Which occupied and virtual blocks of T1 and T2 matter: two C–Cl σ bonds and two lone pairs of carbon tetrachloride with its C–Cl5 bond stretched to 2.05 Å

Carbon tetrachloride (CCl₄, SMILES ClC(Cl)(Cl)Cl, with its heavy atoms numbered from the left), with its C–Cl5 bond stretched from 1.77 to 2.05 Å. Bond lengths in Å: C–Cl3 1.77. We keep 8 electrons in 6 localized RHF/6-31G orbitals, and freeze the other 66. Filled in the mean field: 1 = σ(C–Cl3), 2 = σ(C–Cl5), 3 = px(Cl5), 4 = pz(Cl5). Empty: 5 = σ*(C–Cl5), 6 = σ*(C–Cl3).

H = Σ h_pq E_pq + ½ Σ (pq|rs)(E_pq E_rs − δ_qr E_ps), where E_pq = a_p†a_q + b_p†b_q, and a and b annihilate up and down electrons. Our bounds are for this finite model, defined by these rounded integrals, with h_pq = h_qp, (pq|rs) = (qp|rs) = (rs|pq) and all others zero. Repulsion integrals under 5 were replaced by their mean field. All energies are in millihartree.
h11 = −2981, h22 = −3400, h33 = −3116, h44 = −3110, h55 = −2854, h66 = −2199, h12 = −115, h13 = −43, h15 = −103, h16 = −302, h23 = −20, h25 = 149, h26 = 10, h36 = 32, h56 = −80
(11|11) = 613, (11|22) = 333, (11|33) = 208, (11|44) = 206, (11|55) = 358, (11|66) = 535, (22|22) = 522, (22|33) = 394, (22|44) = 394, (22|55) = 475, (22|66) = 329, (33|33) = 528, (33|44) = 470, (33|55) = 362, (33|66) = 204, (44|44) = 528, (44|55) = 362, (44|66) = 202, (55|55) = 475, (55|66) = 358, (66|66) = 511
(12|12) = 14, (15|15) = 18, (16|16) = 140, (23|23) = 21, (24|24) = 21, (25|25) = 142, (26|26) = 15, (34|34) = 29, (35|35) = 15, (45|45) = 15, (56|56) = 21
(11|12) = 13, (11|15) = −7, (11|16) = 37, (11|23) = 10, (11|25) = 106, (11|26) = 28, (11|36) = 14, (22|12) = 23, (22|13) = 8, (22|15) = 26, (22|16) = 83, (22|25) = 21, (22|26) = −5, (22|56) = 8, (33|15) = 18, (33|16) = 27, (33|25) = −100, (33|26) = −11, (33|36) = −20, (33|56) = 12, (44|15) = 18, (44|16) = 28, (44|25) = −100, (44|26) = −11, (44|36) = −17, (44|56) = 12, (55|12) = 19, (55|13) = 6, (55|15) = 17, (55|16) = 98, (55|25) = 50, (55|26) = −5, (66|12) = 10, (66|15) = −6, (66|16) = 41, (66|23) = 6, (66|25) = 109, (66|26) = 20, (66|36) = 13
(12|15) = 14, (12|16) = 16, (12|25) = 14, (12|26) = 10, (12|56) = 13, (13|16) = 6, (15|16) = 6, (15|26) = 10, (15|56) = 17, (16|25) = 50, (16|26) = −5, (16|56) = −8, (23|35) = −17, (24|45) = −17, (25|26) = 8, (25|36) = 12, (25|56) = −10, (26|56) = 14

We want the energy E of the lowest singlet to within 0.04, using only some blocks of the three-index conditions. A block takes each factor from one class of the mean field's orbitals: occupied (o), {1,2,3,4}; virtual (v), {5,6}. The variational 2-RDM (two-electron reduced density matrix) lower bound, or bootstrap, is a semidefinite program. Its unknowns are the one- and two-body moments (expectation values), and it minimizes ⟨H⟩ under conditions that the true state meets. The moments that it finds, the minimizer, need not be those of any state. They can be taken real, and averaged over spin rotations and the changes of orbitals' signs that leave H unchanged. We start with the sum rules ⟨N⟩ = 8, ⟨E_pq N⟩ = 8⟨E_pq⟩ and ⟨S²⟩ = 0, and with ⟨O†O⟩ ≥ 0 for every O that removes two electrons (the P condition), adds two (Q) or moves one (G). At each step we try further conditions, shortlist them, and from that list keep the cheapest that meets the target, or else the cheapest that gains at least half as much as the best. A new block can be a matrix of its own, or share one with other blocks, which adds the entries between them. If it joins the last matrix that we kept, we count only the rise in cost.

For orbital 1, say, α1 = a1†a1, β1 = b1†b1, α1′ = 1 − α1, n1 = E11, m1 = 2 − n1, S1 is its spin, and z1 and d1 project on zero and double occupation. A configuration lists the number of electrons in each orbital. The upper bound comes from a trial state, here the lowest singlet eigenvector, at −15214.081. Its main configurations, with their weights rounded down, are 222200 96.4%, 202220 2.1%, 022202 0.89%, 112211 0.27%, 211211 0.03%, 002222 0.02%. Numbers are computed in floating point unless they are called proved. Proved bounds are rounded outwards. Unproved energies and gains can be off by 1 in their last digit, as we round them so that they add up. Working uses the printed numbers, an expectation value given without working uses the unrounded moments, and a 0 may be a small number rounded.

Step 1. P, Q and G give −15215.303, which leaves a gap of 1.222. We show a few of the moments, rounded, in units of 10⁻⁴. We mostly pick ones that differ a lot from the trial state's, or that a test below depends on.
moment | meaning | trial state | minimizer
z1 | σ(C–Cl3) empty | 94 | 101
m1m2 | holes in σ(C–Cl3) times holes in σ(C–Cl5) | 42 | 98
m1n5 | holes in σ(C–Cl3) times electrons in σ*(C–Cl5) | 47 | 108
n5n6 | electrons in σ*(C–Cl5) times electrons in σ*(C–Cl3) | 46 | 109
E61² | a pair from σ(C–Cl3) to σ*(C–Cl3) | −1910 | −1973
E21E65 | electrons from σ(C–Cl3) to σ(C–Cl5) and from σ*(C–Cl5) to σ*(C–Cl3) | −204 | −265
E62E15 | electrons from σ(C–Cl5) to σ*(C–Cl3) and from σ*(C–Cl5) to σ(C–Cl3) | −2 | −17
Against the trial state, the minimizer changes the terms of H that move no electrons by +1.64. Among the others, it saves most on moving a pair from σ(C–Cl3) to σ*(C–Cl3) (−0.88), then two electrons from σ(C–Cl3) and σ(C–Cl5) to σ*(C–Cl5) and σ*(C–Cl3) (−0.83), then a pair from σ(C–Cl5) to σ*(C–Cl5) (−0.71).
With K = n5 + n6 electrons excited, ⟨K(K − 1)⟩/⟨K⟩ would be 1 for double excitations alone. It is 1.03 in the trial state and 1.23 in the minimizer, whose excitations come in larger bunches.

To find the numbered tests, we scan thousands of simple three-index inequalities at the minimizer, and pick a few that it breaks, favouring short ones with a large estimated gain.

Erdahl's T2 condition is ⟨O†O + OO†⟩ ≥ 0 for any sum O of products of a creator followed by two annihilators. The three-body terms cancel.
(1) This tests the amplitude for moving two electrons from σ(C–Cl3) and σ*(C–Cl5) to σ(C–Cl5) and σ*(C–Cl3) with the T2 operators u = b1†a1a6, v = b1†a2a5 and w = b2†a1a5, writing (u,v) for ⟨u†v + vu†⟩.
(u,u) = ⟨α1β1′α6 + α1′β1α6′⟩ = ⟨½ m1 − z1 + ⅔ S1·S6⟩ = ½(229) − 101 + ⅔(−16) ≈ 2.8
(v,v) = ⟨β1′α2α5 + β1α2′α5′⟩ = ⟨½ m2 − ¼ m1m2 + ¼ m1n5 − ¼ m2n5 + ⅓ S1·S2 + ⅓ S1·S5 + ⅓ S2·S5⟩ = ½(492) − ¼(98) + ¼(108) − ¼(954) + ⅓(−17) + ⅓(13) + ⅓(−20) = 2
(w,w) = ⟨α1β2′α5 + α1′β2α5′⟩ = ⟨½ m1 − ¼ m1m2 − ¼ m1n5 + ¼ m2n5 + ⅓ S1·S2 + ⅓ S1·S5 + ⅓ S2·S5⟩ = ½(229) − ¼(98) − ¼(108) + ¼(954) + ⅓(−17) + ⅓(13) + ⅓(−20) = 293.5
(u,v) = ⟨a1†a6†a5a2⟩ = ⟨⅙ E12E65 − ⅙ E62E15⟩ = ⅙(−17) − ⅙(−17) = 0
(u,w) = ⟨−a6†b2†b1a5⟩ = ⟨−⅓ E21E65 − ⅙ E61E25⟩ = −⅓(−265) − ⅙(244) ≈ 48
(v,w) = ⟨−a2†b2†b1a1⟩ = ⟨−½ E21²⟩ = −½(59) = −29.5
For O = 5u − 3v − w, (O,O) = 25(2.8) + 9(2) + 293.5 − 30(0) − 10(48) + 6(−29.5) = −275.5, which is impossible. The trial state gives 73.

T2′ extends T2 by letting each of its two squares add its own single annihilators, on any of the same orbitals, to O.
(2) This tests the amplitude for moving two electrons from σ(C–Cl5) and σ*(C–Cl5) to σ(C–Cl3) and σ*(C–Cl3) with the T2′ operators u = E26a1, v = a1E15 and w = m1a5.
(u,u) = ⟨m1 − ½ m1m2 − ½ m1n6 + ½ m2n6 − 2 S2·S6⟩ = 229 − ½(98) − ½(435) + ½(103) − 2(12) = −10, which is already impossible
(v,v) = ⟨m1 − z1 − 2 S1·S5⟩ = 229 − 101 − 2(13) = 102
(w,w) = ⟨m1 + 2 z1⟩ = 229 + 2(101) = 431
(u,v) = ⟨E62E15⟩ = −17
(u,w) = ⟨½ E62E15⟩ = ½(−17) = −8.5
(v,w) = ⟨½ m1 + z1⟩ = ½(229) + 101 = 215.5
For O = 2u + 2v − w, (O,O) = 4(−10) + 4(102) + 431 + 8(−17) − 4(−8.5) − 4(215.5) = −165, which is impossible. The trial state gives 75.

T1 is like T2, but for products of three annihilators.
A condition's cost is its number of Lagrange multipliers: one for an equation or inequality, and r(r + 1)/2 for each spin block with r rows, which makes 2034 for P, Q and G. Its least eigenvalue is that of its matrix at the current minimizer, in the moments' units, with a row for each distinct product of operators. Its gain is the rise in the bound when we add it and solve again.
condition | cost | least eigenvalue | gain
T1 on ooo | 220 | 9653 | 0.000
T1 on oov | 606 | −11 | 0.362
T1 on ovv | 146 | −14 | 0.350
T1 on vvv | 3 | 9669 | 0.000
T2 on o†oo | 2380 | −0.21 | 0.001
T2 on o†ov | 2608 | −19 | 0.504
T2 on o†vv | 146 | 9651 | 0.000
T2 on v†oo | 606 | 9636 | 0.000
T2 on v†ov | 664 | −19 | 0.423
T2 on v†vv | 39 | 4.7 | 0.000
We keep T1 on ovv, and the gap falls to 0.872.

Step 2.
moment | meaning | trial state | minimizer
z2 | σ(C–Cl5) empty | 222 | 230
m1n5 | holes in σ(C–Cl3) times electrons in σ*(C–Cl5) | 47 | 108
n5n6 | electrons in σ*(C–Cl5) times electrons in σ*(C–Cl3) | 46 | 117
S2·S6 | spin correlation of σ(C–Cl5) and σ*(C–Cl3) | 6 | 12
E61E52 | electrons from σ(C–Cl3) to σ*(C–Cl3) and from σ(C–Cl5) to σ*(C–Cl5) | −948 | −1005
⟨K(K − 1)⟩/⟨K⟩ is 1.22, against 1.03 in the trial state.

(3) This tests the amplitude for moving two electrons from σ(C–Cl5) and σ*(C–Cl5) to σ*(C–Cl3) with the T2′ operators u = E62a5, v = a2E26 and w = m2a6.
(u,u) = ⟨n5 − ½ m2n5 + ½ m2n6 − ½ n5n6 − 2 S2·S6⟩ = 510 − ½(942) + ½(86) − ½(117) − 2(12) = −0.5, which is already impossible
(v,v) = ⟨m2 − z2 − 2 S2·S6⟩ = 490 − 230 − 2(12) = 236
(w,w) = ⟨m2 + 2 z2⟩ = 490 + 2(230) = 950
(u,v) = ⟨−½ E62E65⟩ = −½(−12) = 6
(u,w) = ⟨½ E62E65⟩ = ½(−12) = −6
(v,w) = ⟨½ m2 + z2⟩ = ½(490) + 230 = 475
For O = 2u − 2v + w, (O,O) = 4(−0.5) + 4(236) + 950 − 8(6) + 4(−6) − 4(475) = −80, which is impossible. The trial state gives 136.

(4) This tests the amplitude for moving two electrons from σ(C–Cl5) and σ*(C–Cl3) to σ*(C–Cl5) with the T2 operators u = b2†a2a5, v = b6†a5a6 and w = b5†a2a6.
(u,u) = ⟨α2β2′α5 + α2′β2α5′⟩ = ⟨½ m2 − z2 + ⅔ S2·S5⟩ = ½(490) − 230 + ⅔(−21) = 1
(v,v) = ⟨α5α6β6′ + α5′α6′β6⟩ = ⟨½ n6 − d6 + ⅔ S5·S6⟩ = ½(232) − 101 + ⅔(−14) ≈ 5.7
(w,w) = ⟨α2β5′α6 + α2′β5α6′⟩ = ⟨½ n6 + ¼ m2n5 − ¼ m2n6 − ¼ n5n6 + ⅓ S2·S5 + ⅓ S2·S6 + ⅓ S5·S6⟩ = ½(232) + ¼(942) − ¼(86) − ¼(117) + ⅓(−21) + ⅓(12) + ⅓(−14) ≈ 293
(u,v) = ⟨a2†b6†b2a6⟩ = ⟨−⅔ S2·S6⟩ = −⅔(12) = −8
(u,w) = ⟨−a5†b5†b2a6⟩ = ⟨−½ E52E56⟩ = −½(35) = −17.5
(v,w) = ⟨−a5†b5†b6a2⟩ = ⟨−½ E52E56⟩ = −½(35) = −17.5
For O = 11u + 8v + w, (O,O) = 121(1) + 64(5.7) + 293 + 176(−8) + 22(−17.5) + 16(−17.5) ≈ −1294, which is impossible. The trial state gives 377.

From here on we list a block on its own only if its least eigenvalue is negative, and among the six lowest for single blocks. We try only a few shared matrices: up to five that add a block to the last matrix that we kept and, from step 3, up to two that pair new blocks of the other type, T1 or T2. Where there are more to choose from, we compare their least eigenvalues, and favour low ones. We solve with 12 conditions, and list 7.
condition | cost | least eigenvalue | gain
T1 on oov | 606 | −8.0 | 0.141
T2 on o†oo | 2380 | −0.37 | 0.001
T2 on o†ov | 2608 | −10 | 0.197
T2 on v†ov | 664 | −9.1 | 0.097
T1 on ovv and ooo in one matrix | 556 | −7.7 | 0.234
T1 on ovv and oov in one matrix | 1166 | −13 | 0.392
T1 on ovv and vvv in one matrix | 35 | −4.1 | 0.103
We keep T1 on ovv and ooo in one matrix, and the gap falls to 0.638.

Step 3.
moment | meaning | trial state | minimizer
z2 | σ(C–Cl5) empty | 222 | 228
m1n5 | holes in σ(C–Cl3) times electrons in σ*(C–Cl5) | 47 | 86
m2n6 | holes in σ(C–Cl5) times electrons in σ*(C–Cl3) | 53 | 81
n5n6 | electrons in σ*(C–Cl5) times electrons in σ*(C–Cl3) | 46 | 92
E51E62 | electrons from σ(C–Cl3) to σ*(C–Cl5) and from σ(C–Cl5) to σ*(C–Cl3) | 83 | 8

(5) This tests the amplitude for moving an electron from σ(C–Cl3) to σ*(C–Cl5) with the T2 operators u = b2†a2a5, v = b2†a1a2 and w = b6†a5a6.
(u,u) = ⟨α2β2′α5 + α2′β2α5′⟩ = ⟨½ m2 − z2 + ⅔ S2·S5⟩ = ½(490) − 228 + ⅔(−20) ≈ 3.7
(v,v) = ⟨α1α2β2′ + α1′α2′β2⟩ = ⟨½ m2 − z2 + ⅔ S1·S2⟩ = ½(490) − 228 + ⅔(−14) ≈ 7.7
(w,w) = ⟨α5α6β6′ + α5′α6′β6⟩ = ⟨½ n6 − d6 + ⅔ S5·S6⟩ = ½(234) − 99 + ⅔(−18) = 6
(u,v) = ⟨a5†a1α2′ − a5†a1β2′⟩ = ⟨−⅙ E51m2 + ⅓ E52E21⟩ = −⅙(9) + ⅓(−17) ≈ −7.2
(u,w) = ⟨a2†b6†b2a6⟩ = ⟨−⅔ S2·S6⟩ = −⅔(11) ≈ −7.3
(v,w) = 0
For O = 2u + v + w, (O,O) = 4(3.7) + 7.7 + 6 + 4(−7.2) + 4(−7.3) + 2(0) = −29.5, which is impossible. The trial state gives 9.7.

(6) This tests the amplitude for moving two electrons from σ(C–Cl5) and σ*(C–Cl3) to σ*(C–Cl5) with the T1 operators u = a1b2a6, v = a1a2b6 and w = a1a5b5.
(u,u) = ⟨α1β2α6 + α1′β2′α6′⟩ = ⟨½ n6 + ¼ m1m2 − ¼ m1n6 − ¼ m2n6 − ⅓ S1·S2 + ⅓ S1·S6 − ⅓ S2·S6⟩ = ½(234) + ¼(64) − ¼(416) − ¼(81) − ⅓(−14) + ⅓(−17) − ⅓(11) ≈ 4.1
(v,v) = ⟨α1α2β6 + α1′α2′β6′⟩ = ⟨½ n6 + ¼ m1m2 − ¼ m1n6 − ¼ m2n6 + ⅓ S1·S2 − ⅓ S1·S6 − ⅓ S2·S6⟩ = ½(234) + ¼(64) − ¼(416) − ¼(81) + ⅓(−14) − ⅓(−17) − ⅓(11) ≈ 6.1
(w,w) = ⟨α1α5β5 + α1′α5′β5′⟩ = ⟨½ m1 + d5 − ½ m1n5⟩ = ½(226) + 233 − ½(86) = 303
(u,v) = ⟨−a2†b6†b2a6⟩ = ⟨⅔ S2·S6⟩ = ⅔(11) ≈ 7.3
(u,w) = ⟨−a5†b5†b2a6⟩ = ⟨−½ E52E56⟩ = −½(43) = −21.5
(v,w) = ⟨a5†b5†b6a2⟩ = ⟨½ E52E56⟩ = ½(43) = 21.5
For O = 9u − 8v + w, (O,O) = 81(4.1) + 64(6.1) + 303 − 144(7.3) + 18(−21.5) − 16(21.5) ≈ −757, which is impossible. The trial state gives 409.

We solve with 12 conditions, and list 8.
condition | cost | least eigenvalue | gain
T1 on oov | 606 | −4.5 | 0.030
T2 on o†oo | 2380 | −0.35 | 0.000
T2 on o†ov | 2608 | −5.5 | 0.066
T2 on v†ov | 664 | −3.3 | 0.023
T1 on ovv, ooo and oov in one matrix | 1854 | −12 | 0.362
T1 on ovv, ooo and vvv in one matrix | 75 | −6.1 | 0.156
T2 on o†oo and o†ov in one matrix | 9852 | −14 | 0.228
T2 on o†ov and v†ov in one matrix | 5832 | −12 | 0.288
We keep T1 on ovv, ooo and oov in one matrix, and the gap falls to 0.276.

Step 4. The unit is now 10⁻⁵.
moment | meaning | trial state | minimizer
z4 | pz(Cl5) empty | 27 | 37
m1m4 | holes in σ(C–Cl3) times holes in pz(Cl5) | 2 | 64
m4n6 | holes in pz(Cl5) times electrons in σ*(C–Cl3) | 2 | 75
S1·S4 | spin correlation of σ(C–Cl3) and pz(Cl5) | 0 | −7
E61E52 | electrons from σ(C–Cl3) to σ*(C–Cl3) and from σ(C–Cl5) to σ*(C–Cl5) | −9479 | −9881
Against the trial state, the minimizer changes the terms of H that move no electrons by +0.676. Among the others, it saves most on moving two electrons from σ(C–Cl3) and σ(C–Cl5) to σ*(C–Cl5) and σ*(C–Cl3) (−0.411), then a pair from σ(C–Cl5) to σ*(C–Cl5) (−0.221).

(7) This tests the amplitude for moving an electron from σ(C–Cl3) to σ(C–Cl5) with the T2 operators u = b4†a1a4 and v = b4†a2a4.
(u,u) = ⟨α1α4β4′ + α1′α4′β4⟩ = ⟨½ m4 − z4 + ⅔ S1·S4⟩ = ½(78) − 37 + ⅔(−7) ≈ −2.7, which is already impossible
(v,v) = ⟨α2α4β4′ + α2′α4′β4⟩ = ⟨½ m4 − z4 + ⅔ S2·S4⟩ = ½(78) − 37 + ⅔(−2) ≈ 0.7
(u,v) = ⟨−a2†a1α4′ + a2†a1β4′⟩ = ⟨⅙ E21m4 − ⅓ E24E41⟩ = ⅙(0) − ⅓(−14) ≈ 4.7
For O = 2u − v, (O,O) = 4(−2.7) + 0.7 − 4(4.7) = −28.9, which is impossible. The trial state gives 0.

We solve with 10 conditions, and list 5.
condition | cost | least eigenvalue | gain
T2 on o†oo | 2380 | −6.0 | 0.002
T2 on o†ov | 2608 | −9.0 | 0.017
T1 on ovv, ooo, oov and vvv in one matrix | 139 | −15 | 0.032
T2 on o†ov and v†oo in one matrix | 5646 | −26 | 0.068
T2 on o†vv and v†ov in one matrix | 1386 | −12 | 0.008
We keep T2 on o†ov and v†oo in one matrix, and the gap falls to 0.208.

Step 5.
moment | meaning | trial state | minimizer
m3 | holes in px(Cl5) | 102 | 127
m4 | holes in pz(Cl5) | 54 | 71
m4n6 | holes in pz(Cl5) times electrons in σ*(C–Cl3) | 2 | 28
E52² | a pair from σ(C–Cl5) to σ*(C–Cl5) | −29209 | −29286
E61E52 | electrons from σ(C–Cl3) to σ*(C–Cl3) and from σ(C–Cl5) to σ*(C–Cl5) | −9479 | −9784

We solve with 9 conditions, and list 5.
condition | cost | least eigenvalue | gain
T2 on o†oo | 2380 | −0.25 | 0.000
T2 on o†ov, v†oo and o†oo in one matrix | 9580 | −17 | 0.071
T2 on o†ov, v†oo and o†vv in one matrix | 1858 | −13 | 0.051
T2 on o†ov, v†oo and v†ov in one matrix | 4440 | −18 | 0.066
T2 on o†ov, v†oo and v†vv in one matrix | 895 | −4.0 | 0.011
We keep T2 on o†ov, v†oo and o†vv in one matrix, and the gap falls to 0.157.

Step 6.
moment | meaning | trial state | minimizer
m3 | holes in px(Cl5) | 102 | 121
n6 | electrons in σ*(C–Cl3) | 2253 | 2293
m3n6 | holes in px(Cl5) times electrons in σ*(C–Cl3) | 54 | 75
E61² | a pair from σ(C–Cl3) to σ*(C–Cl3) | −19102 | −19181
E61E52 | electrons from σ(C–Cl3) to σ*(C–Cl3) and from σ(C–Cl5) to σ*(C–Cl5) | −9479 | −9742

We solve with 7 conditions, and list 4.
condition | cost | least eigenvalue | gain
T2 on o†oo | 2380 | −0.42 | 0.000
T2 on o†ov, v†oo, o†vv and o†oo in one matrix | 10700 | −9.7 | 0.052
T2 on o†ov, v†oo, o†vv and v†ov in one matrix | 5016 | −14 | 0.059
T2 on o†ov, v†oo, o†vv and v†vv in one matrix | 1031 | −4.4 | 0.013
We keep T2 on o†ov, v†oo, o†vv and v†ov in one matrix, and the gap falls to 0.098.

Step 7.
moment | meaning | trial state | minimizer
m3 | holes in px(Cl5) | 102 | 115
n6 | electrons in σ*(C–Cl3) | 2253 | 2279
S2·S5 | spin correlation of σ(C–Cl5) and σ*(C–Cl5) | −192 | −198
E61² | a pair from σ(C–Cl3) to σ*(C–Cl3) | −19102 | −19150
E61E52 | electrons from σ(C–Cl3) to σ*(C–Cl3) and from σ(C–Cl5) to σ*(C–Cl5) | −9479 | −9654
Against the trial state, the minimizer changes the terms of H that move no electrons by +0.264. Among the others, it saves most on moving two electrons from σ(C–Cl3) and σ(C–Cl5) to σ*(C–Cl5) and σ*(C–Cl3) (−0.153), then a pair from σ(C–Cl3) to σ*(C–Cl3) (−0.067).

We solve with 5 conditions, and list 2.
condition | cost | least eigenvalue | gain
T2 on o†ov, v†oo, o†vv, v†ov and o†oo in one matrix | 13132 | −13 | 0.072
T2 on o†ov, v†oo, o†vv, v†ov and v†vv in one matrix | 1319 | −6.3 | 0.034
We keep T2 on o†ov, v†oo, o†vv, v†ov and o†oo in one matrix, and the gap falls to 0.026.

These seven additions cost 28208, and meet the target. Leaving out each matrix in turn would lose 0.003 and 0.250. So T1 on ovv, ooo and oov in one matrix, the costliest that the target can spare, could now be dropped, which would save 2556 and leave a gap of 0.029. For comparison, P, Q and G would leave 0.244 with all of T1 at a cost of 2695, or 0.009 with all of T2′ at a cost of 30201.

For the conditions that we kept, the Lagrange multipliers write H as a constant plus terms with nonnegative expectation values (a sum-of-squares certificate, too long to print). Rounding them and the trial state, checking in exact arithmetic and rounding the result outwards proves −15214.107 ≤ E ≤ −15214.080.
Evaluating the certificate in the trial state shows where the remaining gap is, rounded so as to add up: 0.001 in Q, 0.001 in G, 0.001 in T1 on ovv, ooo and oov in one matrix and 0.023 in T2 on o†ov, v†oo, o†vv, v†ov and o†oo in one matrix. The other condition has under 0.001.